Two qubits, and two modes with longitudinal and anisotropic coupling

With Pauli matrices X, Y, Z and untruncated oscillators a and b, in units of a's quantum,
H = 0.25Z₁ + 0.5Z₂ + a†a + 2b†b + 0.4(Z₁ + Z₂)(a + a†) + [(0.4(X₁ − X₂) + 0.2i(Y₁ − Y₂))b† + h.c.].
Bound the ground energy E from below, by sums of squares and by constraints on the ground state's moments.

Bounds are rounded outwards (lower ones down, upper ones up). Gaps and percentages come from the printed numbers, unless stated otherwise.

H is real and commutes with Z₁Z₂(−1)^(b†b). A Ritz state with up to 10 quanta gives E ≤ −1.58035740, which is S ≈ 0.830 below the uncoupled level at −0.750. Dropping the squares A†A with A = 0.4(Z₁ + Z₂) + a and 2A†A with A = 0.2(X₁ − X₂) + 0.1i(Y₁ − Y₂) + b leaves −0.52 + 0.33Z₁ + 0.58Z₂ + 0.16X₁X₂ + 0.04Y₁Y₂ − 0.32Z₁Z₂, so E ≥ −1.7579, a gap of 0.21 S.

Any other squares A†A may be dropped too, if what remains acts on the qubits alone. Letting A combine a, a†, b, b† and qubit operators of the same symmetry gives −1.6144, closing 81% of that gap. Further terms in A, the best pair first, with the runners-up in brackets:
X₁b and X₁b†: −1.5967, 91% closed (in their place, the pair with X₁a would reach about −1.5967 and that with iY₁b −1.5992).
Z₁a and Z₁a†: −1.5853, 97% closed (in their place, the pair with iY₂b would reach about −1.5869 and that with iX₁Y₂a −1.5869).
iY₂b and iY₂b†: −1.5829, 99% closed (in their place, the pair with iY₁b would reach about −1.5829 and that with X₁X₂a −1.5831).
iY₁b and iY₁b†: −1.58097, 99.7% closed (in their place, the pair with X₁Z₂b would reach about −1.58116 and that with iY₁Z₂b −1.58122).

Pruned and rounded, such a certificate is H = R + Σ Qᵢⱼvᵢ†vⱼ, with Q positive semidefinite and given by its lower triangle:
v = (1, Z₁, Z₂, X₁X₂, iX₁Y₂, a, a†, X₁b, X₁b†),
Q = [0.198; 0.128, 0.278; 0.022, 0.182, 0.165; −0.227, −0.159, −0.027, 0.267; 0.181, 0.182, 0.045, −0.225, 0.243; 0.002, 0.386, 0.395, 0.002, 0.018, 0.994; −0.002, 0.014, 0.005, −0.002, 0.018, 0, 0.006; 0.293, −0.068, −0.056, −0.269, −0.064, −0.008, −0.089, 1.916; 0.107, 0.132, 0.056, −0.131, 0.136, 0.089, 0.008, 0, 0.084].
Expanding reproduces H's terms with oscillators, for example:
Z₁a: 0.386 + 0.014 = 0.4
Z₂a: 0.395 + 0.005 = 0.4
X₁b: 0.293 + 0.107 = 0.4
iY₁b: −0.068 − 0.132 = −0.2
X₂b: −0.269 − 0.131 = −0.4
iY₂b: 0.064 + 0.136 = 0.2
a†a: 0.994 + 0.006 = 1
b†b: 1.916 + 0.084 = 2
a: 0.002 − 0.002 = 0
X₁X₂a: 0.002 − 0.002 = 0
What remains is R = −1.241 − 0.006(Z₁ − Z₂) + 0.364(X₁X₂ + Y₁Y₂ − Z₁Z₂), whose lowest eigenvalue gives E ≥ −1.606. This short version closes 86% of the first gap.

Allowing every A that is linear in the oscillators is the same as minimizing ⟨H⟩ over moments of degree 2 with all ⟨A†A⟩ ≥ 0, and gives −1.58059. An eigenstate also has ⟨[H, O]⟩ = 0, which that optimum violates. Of the most violated cases, these four gain most, with shares from unrounded bounds:
[H, Y₁Y₂a] = −0.4i(X₁Y₂ + Y₁X₂) − 0.5iX₁Y₂a − iY₁X₂a − Y₁Y₂a − 0.8i(X₁Y₂a² + X₁Y₂a†a + Y₁X₂a² + Y₁X₂a†a + Y₁Z₂ab + Y₁Z₂b†a − Z₁Y₂ab − Z₁Y₂b†a) has the mean −0.0053. Imposed alone, it closes 2.1% of what is left.
[H, Z₂a] = −0.4 − 0.4Z₁Z₂ − Z₂a − 0.4(X₂ab − X₂b†a) + 0.8i(Y₂ab + Y₂b†a) has the mean 0.0021. Imposed alone, it closes 1.3% of what is left.
[H, Z₁Z₂a] = −0.4(Z₁ + Z₂) − Z₁Z₂a + 0.4(X₁Z₂ab − X₁Z₂b†a − Z₁X₂ab + Z₁X₂b†a) − 0.8i(Y₁Z₂ab + Y₁Z₂b†a − Z₁Y₂ab − Z₁Y₂b†a) has the mean −0.0023. Imposed alone, it closes 1.3% of what is left.
[H, iY₁X₂a] = 0.4(X₁X₂ − Y₁Y₂) + 0.5X₁X₂a − iY₁X₂a − Y₁Y₂a + 0.8(X₁X₂a² + X₁X₂a†a − Y₁Y₂a² − Y₁Y₂a†a − Z₁X₂ab − Z₁X₂b†a) + 0.4i(Y₁Z₂ab − Y₁Z₂b†a) has the mean −0.0054. Imposed alone, it closes under 1% of what is left.
A ground state has ⟨O†[H, O]⟩ ≥ 0 as well, since O cannot lower its energy. The cases that limit the fourth moments are
O = a²: ⟨0.8(Z₁a†²a + Z₂a†²a) + 2a†²a²⟩ ≤ 0.
O = ab: ⟨0.4(X₁a†b†a − X₂a†b†a + Z₁a†b†b + Z₂a†b†b) + 0.2i(Y₁a†b†a − Y₂a†b†a) + 3a†b†ab⟩ ≤ 0.
O = b²: ⟨0.8(X₁b†²b − X₂b†²b) + 0.4i(Y₁b†²b − Y₂b†²b) + 4b†²b²⟩ ≤ 0.

In the table O runs over the products whose commutator fits the degree, and ⟨Oᵢ†[H, Oⱼ]⟩ is a positive matrix.
constraints | moments | lower bound | gap/S | time
degree 2: squares | 65 | −1.58059 | 2.8e-4 | 10 ms
and [H, O] | 65 | −1.58050 | 1.7e-4 | 20 ms
and O†[H, O] | 65 | −1.58050 | 1.7e-4 | 30 ms
degree 4: squares alone | 291 | −1.58059 | 2.8e-4 | 0.2 s
and O†[H, O] for O = a², ab, b² | 291 | −1.5803670 | 1.2e-5 | 0.2 s
and [H, O] | 291 | −1.5803626 | 6.3e-6 | 0.2 s
and O†[H, O] | 291 | −1.58035742* | 2.4e-8 | 0.8 s
*Proved, but the solver was too inaccurate to tell whether these constraints give more.
Squares of degree 4 alone gain nothing, as their quartic terms cannot cancel. The solver's residuals are bounded with the ground state's ‖aᵏψ‖ ≤ 0.8ᵏ and ‖bᵏψ‖ ≤ 0.6ᵏ, which follow from taking those powers for O. Maximizing ⟨H⟩ under the last row's constraints gives E ≤ −1.5803573 with no trial state.

With ⟨H⟩ held below the Ritz bound, the sixth row encloses these moments of the equal mixture of ground states:
moment | first row's optimum (uncertified) | proved
⟨Z₁⟩ | −0.939 | [−0.9398, −0.9397]
⟨Z₂⟩ | −0.952 | [−0.9527, −0.9526]
⟨Z₁a⟩ | −0.723 | [−0.7229, −0.7228]
⟨Z₂a⟩ | −0.730 | [−0.7297, −0.7296]
⟨X₁b⟩ | −0.178 | [−0.1776, −0.1775]
⟨iY₁b⟩ | 0.160 | [0.1597, 0.1598]
⟨X₂b⟩ | 0.159 | [0.1592, 0.1593]
⟨iY₂b⟩ | −0.142 | [−0.1419, −0.1418]
⟨a²⟩ | 0.581 | [0.5810, 0.5811]